11 repelling beads joined by 14 springs

Classical beads a to k move in a plane. Each of the springs ab, bc, cd, ce, ck, de, dj, ef, fg, fj, gh, gj, gk, hi has the energy r²/2, and each of the 55 pairs of beads adds 1/r, r being their distance. Springs can cross. Enclose the lowest energy E₀.

Bounds are rounded outwards (lower ones down, upper ones up), the best c down, and energies in other dimensions up. Unless stated otherwise, gaps come from the printed bounds.

For any w > 0, 1/r ≥ m(w) − wr²/2 with m = (3/2)w^(1/3), and equality at w = 1/r³. Giving each pair a weight w leaves Σ m(w) plus a quadratic form in the positions, with the matrix Ω = L − L(w), where L is the springs' graph Laplacian and L(w) that of the weights. So Ω ⪰ 0 proves E₀ ≥ Σ m(w).

Equal weights. The degrees are 1, 2, 4, 3, 3, 3, 4, 2, 1, 3, 2, and det(λ − L) = λ(λ − 3)(λ − 5)(λ⁴ − 10λ³ + 31λ² − 33λ + 7)(λ⁴ − 10λ³ + 31λ² − 35λ + 11). Its lowest nonzero root, 0.2787, must cover the eigenvalue 11w of L(w), so w = 0.02533 (rounded down) and E₀ ≥ 24.22.

Paths. There are 14, 19, 12, 7, 2, 1 pairs at graph distances D = 1, 2, 3, 4, 5, 6. Try w = c/D³. By Cauchy–Schwarz a pair's r² is at most D times the sum of r² along a shortest path, so it loads each spring there by c/D², shared equally among such paths. The loads, divided by c, are
bc gh: 1 + 4/4 + 6/9 + 4/16 + 2/25 + 1/36 = 3.0244
ck gk: 1 + 4/4 + 3/9 + 3/16 + 2/25 + 1/36 = 2.6286
dj ef: 1 + 3/4 + 2/9 + 2/16 = 2.0972
cd ce fg gj: 1 + 3/4 + 2/9 + 1/16 = 2.0347
ab hi: 1 + 1/4 + 3/9 + 3/16 + 1/25 + 1/36 = 1.8386
de fj: 1 + 1/4 = 1.25
Loads up to 1 keep Ω ⪰ 0, so c ≈ 0.3306. The unrounded c gives m ≈ 1.0372, 0.5186, 0.3457, 0.2593, 0.2074, 0.1729 and E₀ ≥ 30.92. Testing Ω directly allows c = 0.4316, for 33.79.

Free weights. E is convex in the Gram matrix of the beads, so its minimum in 10 dimensions is easy to find, and its unrounded distances give the best w, here rounded down.
pairs | D | r | w | m | r in 2D
ab hi | 1 | 1.192 | 0.59 | 1.2581 | 1.19
bc gh | 1 | 1.550 | 0.268 | 0.9671 | 1.53
cd ce fg gj | 1 | 1.267 | 0.491 | 1.1834 | 0.98–1.58
ck gk | 1 | 1.484 | 0.305 | 1.0097 | 1.60
de fj | 1 | 1.043 | 0.882 | 1.4385 | 0.87
dj ef | 1 | 1.341 | 0.415 | 1.1189 | 1.20–1.47
ac gi | 2 | 2.742 | 0.0485 | 0.5470 | 2.72
bd be fh hj | 2 | 2.611 | 0.0561 | 0.5742 | 2.48–2.84
bk hk | 2 | 2.768 | 0.0471 | 0.5417 | 2.88
cf cj dg eg | 2 | 2.253 | 0.0874 | 0.6657 | 2.08–2.57
cg | 2 | 2.589 | 0.0576 | 0.5793 | 2.79
df ej | 2 | 1.698 | 0.204 | 0.8830 | 1.59
dk ek fk jk | 2 | 1.898 | 0.146 | 0.7898 | 1.49–2.34
ad ae fi ij | 3 | 3.752 | 0.0189 | 0.3996 | 3.66–3.95
ak ik | 3 | 3.894 | 0.0169 | 0.3849 | 3.99
bf bj dh eh | 3 | 3.771 | 0.0186 | 0.3974 | 3.61–4.06
bg ch | 3 | 4.085 | 0.0146 | 0.3666 | 4.28
af aj di ei | 4 | 4.950 | 0.00824 | 0.3030 | 4.79–5.23
ag ci | 4 | 5.260 | 0.00687 | 0.2852 | 5.45
bh | 4 | 5.518 | 0.00595 | 0.2718 | 5.71
ah bi | 5 | 6.661 | 0.00338 | 0.2251 | 6.86
ai | 6 | 7.782 | 0.00212 | 0.1927 | 7.99
Ω has the diagonal 0.278, 0.922, 2.143, 0.673, 0.673, 0.673, 2.143, 0.922, 0.278, 0.673, 0.678, and exact elimination finds only the positive pivots 0.278, 0.317, 0.757, 0.499, 0.329, 0.08, 0.201, 0.180, 0.001, 0.002. So E₀ ≥ 36.34. Weights of 14 digits (<0.01 s) give 36.36, and with the best of 150 descents in 2D,
36.36 ≤ E₀ ≤ 37.02.

Relative to the upper bound, the gap is 35% with equal weights, 16% with paths, 8.7% with the best c and 1.8% with free weights. The relaxed optimum spans 3 dimensions (numerically), with Σx² = 50.7, 6.35, 1.09 along its principal axes. The trial has Σx² = 53.9, 7.03. Of the gap, from unrounded values, 4.2% is the quadratic form Ω, and the tangents lose 95.8%, led by the rows of cd (41.4%), dk (24.9%) and de (13.1%). The best energies found in 1D (42.37) and in 3D (36.37) obey the same bound.